Bounds from closed walks for the Hubbard model of polydendralene

An infinite chain of C2H2 units is modelled by one π orbital on each of the sites A, B (carbon). Each cell's bonds, with the far end's cell offset in brackets, are of two types:
  α: A–B, with t = 2.6
  β: A–A(1), with t = 2.2
Coordination numbers are 3 for A, and 1 for B.

  H = −Σ_bonds t T_ij + Σ_sites U d_i,

with T_ij = Σ_σ (c†_iσ c_jσ + h.c.), n_i = n_i↑ + n_i↓ and d_i = n_i↑ n_i↓. Here U = 4. Energies are in eV. There is n = 1 electron per site, and e is the ground-state energy per site. What do closed walks prove about e and ⟨d⟩?

Bounds are rounded outwards (lower ones down, upper ones up). Gaps come from the printed bounds, as does the percentage after “at least”, which is rounded down.

The Langer–Mattis bound. The lattice is bipartite, so averaging over particle–hole conjugation makes every ⟨n_iσ⟩ = ½. Then b_iσ = (2n_i,−σ − 1)c_iσ has {b, b†} = 1 and ⟨{c, b†}⟩ = 0, so c and b obey Pauli's principle as two orbitals would. Since d = (c†b + b†c)/4 + n_σ/2, H is quadratic in them apart from U/4 per site, and a level ε of the hopping matrix gives the block [[ε, 0.5], [0.5, 0]] for each spin. Filling the negative levels gives
  e ≥ 1 − avg √(ε² + 1),
where avg is the mean over that matrix's spectrum. The Fermi sea in a staggered magnetic field ±Δ has ⟨d_i⟩ = ¼ − m_i², m_i being its staggered shift of ⟨n_i↑⟩. With |U|m² ≥ 2Δm − Δ²/|U|,
  e ≤ 1 + Δ²/4 − avg √(ε² + Δ²).

At wave number k the levels solve ε² + (4.4 cos k)ε − 6.76 = 0. Let w count the walks of j steps to each site, weighted by the product of their t. Then Σw², averaged over the start, is M_2j = avg ε^2j.
  From A, by j:
    1: 2.6 on B; 2.2 on A(−1), A(1). Σw² = 16.44.
    2: 16.44 on A; 5.72 on B(−1), B(1); 4.84 on A(−2), A(2). Σw² = 382.5616.
    3: 61.688 on A(−1), A(1); 42.744 on B; 12.584 on B(−2), B(2); 10.648 on A(−3), A(3). Σw² ≈ 9981.3.
  From B, by j:
    1: 2.6 on A. Σw² = 6.76.
    2: 6.76 on B; 5.72 on A(−1), A(1). Σw² = 111.1344.
    3: 42.744 on A; 14.872 on B(−1), B(1); 12.584 on A(−2), A(2). Σw² ≈ 2586.1.
Carried on to j = 6, this gives M_2 = (16.44 + 6.76)/2 = 11.6, M_4 = (382.5616 + 111.1344)/2 = 246.848, M_6 ≈ 6283.7, M_8 ≈ 170760, M_10 ≈ 4798700 and M_12 ≈ 137670000. Numbers marked ≈ are rounded from exact fractions, which the later steps use.

In x = ε², the square root has negative even derivatives and positive odd ones. So Gauss's quadrature overestimates its mean, and Radau's, with an extra node at x = 0, underestimates it.
  One Gauss node, at M_2: e ≥ 1 − √(11.6 + 1) ≥ −2.5497.
  One Radau node, at M_4/M_2 = 21.28 with weight M_2²/M_4 = 145/266, and Δ = 1.2: 1 + 0.36 − (121/266) × 1.2 − (145/266)√(21.28 + 1.44) gives e ≤ −1.7841.
More nodes are zeros of the orthogonal polynomials P_(j+1) = εP_j − a_j P_(j−1), with a_j = 11.6, 9.68, 9.18, 125719/22950, ≈11.244, ≈4.9256. An equation with ≈ has rounded coefficients, and the nodes solve the exact one. Each sum is of weight × square root, and its bound is certified from unrounded values.
  Gauss, to M_6: 250x² − 7615x + 26622 = 0 at 4.028888 and 26.431112; 0.662037 × 2.242518 + 0.337963 × 5.237472 ≈ 3.254702, so e ≥ −2.2548.
  Radau, to M_8, Δ = 0.84: x² − 35.938x + 223.06 ≈ 0 at 7.97772 and 27.96024; 0.23772 × 0.84000 + 0.48610 × 2.94675 + 0.27618 × 5.35405 ≈ 3.11078, so e ≤ −1.9343.
  Gauss, to M_10: x³ − 47.182x² + 565.55x − 1197.3 ≈ 0 at 2.68389, 15.25633 and 29.24161; 0.52948 × 1.91935 + 0.25597 × 4.03191 + 0.21455 × 5.49924 ≈ 3.22817, so e ≥ −2.2282.
  Radau, to M_12, Δ = 0.59: x³ − 52.107x² + 742.56x − 2296 ≈ 0 at 4.26292, 18.11979 and 29.72470; 0.11375 × 0.59000 + 0.47953 × 2.14733 + 0.21833 × 4.29743 + 0.18839 × 5.48387 ≈ 3.06819, so e ≤ −1.9811.
Walks of 16 steps give −2.2239 ≤ e ≤ −2.0002, and of 24 steps give −2.2229 ≤ e ≤ −2.0131, and of 32 steps give −2.2228 ≤ e ≤ −2.0159, in <0.1 s. By Radau's rule the lower formula is at most −2.2227.

Anderson's bound instead spreads one cell of H − μN over equivalent terms of an operator h on the sites A0 A1 B1 A2 B2 A3, numbered from 1, and takes its lowest level over all particle numbers. Sites are named by position, so B1 is site B of cell 1. The best weights, at μ = 2, round to
  h = −2.6(T_23 + T_45)/2 − 1.08(T_12 + T_46)/2 − 1.12 T_24 − 0.08(d_1 + d_6)/2 + 4.08(d_2 + d_4)/2 + 4(d_3 + d_5)/2 + 0.04(n_1 + n_6)/2 − 2.04(n_2 + n_4)/2 − 2(n_3 + n_5)/2.
With 0, 1, 2, … electrons the lowest levels are about 0.00, −3.06, −5.69, −7.21, −8.353, −8.359, −8.372, −8.359, −8.353, −7.21, −5.69, −3.06, 0.00. The proved minimum gives e ≥ [−8.3720 + 2 × 2]/2 = −2.1860.
Below, U varies, and the best bounds' gap is relative to |upper bound|.
U | Langer–Mattis | cluster | upper bound | gap
1 | −2.7804 | −2.7900 | −2.7658 | 0.53%
2 | −2.5711 | −2.5698 | −2.5158 | 2.1%
4 | −2.2228 | −2.1860 | −2.0159 | 8.4%
8 | −1.7280 | −1.6116 | −1.2739 | 27%
16 | −1.1628 | −0.9771 | −0.6990 | 40%
The cluster is better at U = 2, 4, 8 and 16. At large U the two formulas tend to −23.2/|U| and −11.6/|U|.

At U = 4, a matrix-product state of bond dimension 100 improves the upper bound to −2.1652, so at least 72% of the gap between the two 32-step bounds lies on the upper side. Thus −2.1860 ≤ e ≤ −2.1652 eV. The lower bound comes from the cluster, as worked above. Since e is concave in U with slope ⟨d⟩, the chord to U = 8 gives ⟨d⟩ ≥ (−1.6116 + 2.1652)/4 ≥ 0.138, and that to U = 2 gives ⟨d⟩ ≤ (−2.1652 + 2.5698)/2 ≤ 0.203. Uncertified, the lower formula's slope is 0.154, and the best trial state has 0.177.